The best order of 7 unequal ions in a linear harmonic trap

7 classical particles move on the x axis: 5 of kind A (charge q = 1, trap energy 0.5x²) and 2 of kind B (charge q = 2, trap energy x²). A pair at distance r adds qq′/r. Find the order in the ground state, and enclose its energy E₀.

Bounds, including the cost of other orders, are rounded outwards (lower ones down, upper ones up), and the closest rival's energy down and its slack up. Percentages come from the printed bounds.

Clusters first. Write each trap energy as kx²/2. The k total 9, so Lagrange's identity bounds the trap energy below by Σ_pairs kk′r²/18, and each pair can be minimized alone.
pair | number | energy | best r | minimum
AA | 10 | (1/18)r² + 1/r | 2.08 | 0.7211
AB | 10 | (1/9)r² + 2/r | 2.08 | 1.4422
BB | 1 | (2/9)r² + 4/r | 2.08 | 2.8845
So E₀ ≥ 24.51. The sum of a triple's three such pair energies has the minimum (certified as below) AAA 2.414 (×10), ABA 3.931 (×20), ABB 6.338 (×5). Each pair lies in 5 triples, and dividing the total by 5 gives E₀ ≥ 26.89. The 35 clusters of 4, divided by 10, give 28.85. The 21 clusters of 5, divided by 10, give 30.43.

In a fixed order each pair energy is convex in x′ − x, so it lies above its tangent at trial positions, a constant force qq′/r². The particles then decouple. With G the net force on one from the others, minimizing kx²/2 − Gx gives E ≥ E_trial − Σ (kx − G)²/(2k) for that whole order. Take AAABBAA at −2.59, −1.78, −1.08, −0.23, 0.81, 1.73, 2.55. For each later particle, a row gives the distance, the pair energy and the force on that particle.
A₁ | 0.81, 1.23457, 1.5242 | 1.51, 0.66225, 0.4386 | 2.36, 0.84746, 0.3591 | 3.4, 0.58824, 0.173 | 4.32, 0.23148, 0.0536 | 5.14, 0.19455, 0.0379
A₂ | 0.7, 1.42857, 2.0408 | 1.55, 1.29032, 0.8325 | 2.59, 0.7722, 0.2981 | 3.51, 0.2849, 0.0812 | 4.33, 0.23095, 0.0533
A₃ | 0.85, 2.35294, 2.7682 | 1.89, 1.0582, 0.5599 | 2.81, 0.35587, 0.1266 | 3.63, 0.27548, 0.0759
B₄ | 1.04, 3.84615, 3.6982 | 1.96, 1.02041, 0.5206 | 2.78, 0.71942, 0.2588
B₅ | 0.92, 2.17391, 2.3629 | 1.74, 1.14943, 0.6606
A₆ | 0.82, 1.21951, 1.4872
particle | G | kx | slack
A₁ | −2.5864 | −2.59 | 6.48×10⁻⁶
A₂ | −1.7817 | −1.78 | 1.45×10⁻⁶
A₃ | −1.0512 | −1.08 | 0.000415
B₄ | −0.5178 | −0.46 | 0.000835
B₅ | 1.7057 | 1.62 | 0.00184
A₆ | 1.6577 | 1.73 | 0.00261
A₇ | 2.5737 | 2.55 | 0.000281
The rows' pair energies sum to 3.75855 + 4.00694 + 4.04249 + 5.58598 + 3.32334 + 1.21951, and the trap adds 10.97815. The minimum for AAABBAA is therefore in [32.9089, 32.9150].

trial for AAABBAA | lower | upper | gap/E₀
equal spacing 0.9 from −2.8, matched to the equilibrium | 30.4 | 33.3 | 8.8%
equilibrium rounded to 0.1 | 32.56 | 32.95 | 1.2%
equilibrium rounded to 0.01 | 32.9089 | 32.9150 | 0.019%
equilibrium rounded to 0.001 | 32.914509 | 32.914571 | 0.00019%
Measured from the final upper bound, the cluster bounds leave 26%, 18%, 12% and 7.5%.

The closest rival, AABABAA, taken at −2.56, −1.74, −0.83, 0, 0.83, 1.74, 2.56, has the unbalanced forces −0.014, 0.042, −0.088, 0, 0.088, −0.042, 0.014, so it can't go below its energy less its slack, 32.9495 − 0.0059 = 32.9436. Certifying all 12 orders (up to reflection) at their equilibria, in interval arithmetic, took 0.02 s.
rank | order | spacings | E, at least
1 | AAABBAA | 0.81, 0.70, 0.85, 1.04, 0.91, 0.83 | 32.914566
2 | AABABAA | 0.82, 0.90, 0.83, 0.83, 0.90, 0.82 | 32.9490
3 | AAABABA | 0.81, 0.70, 0.84, 0.83, 0.86, 1.06 | 33.045
4 | AAAABBA | 0.80, 0.69, 0.65, 0.82, 1.08, 1.06 | 33.090
5 | AABAABA | 0.82, 0.90, 0.82, 0.64, 0.85, 1.05 | 33.111
6 | ABAAABA | 1.05, 0.84, 0.63, 0.63, 0.84, 1.05 | 33.282
7 | AAABAAB | 0.81, 0.70, 0.84, 0.82, 0.66, 0.92 | 33.357
8 | AAAABAB | 0.80, 0.68, 0.65, 0.81, 0.86, 0.94 | 33.371
9 | AABAAAB | 0.82, 0.90, 0.81, 0.63, 0.65, 0.91 | 33.432
10 | AAAAABB | 0.80, 0.68, 0.63, 0.63, 0.82, 1.16 | 33.492
11 | ABAAAAB | 1.05, 0.84, 0.62, 0.62, 0.64, 0.91 | 33.607
12 | BAAAAAB | 0.91, 0.64, 0.61, 0.61, 0.64, 0.91 | 33.93
The first equilibrium's energy is at most 32.914567. So 32.914566 ≤ E₀ ≤ 32.914567, and the ground state is AAABBAA. Any inequivalent order costs at least 0.034 more, about 0.10% of E₀.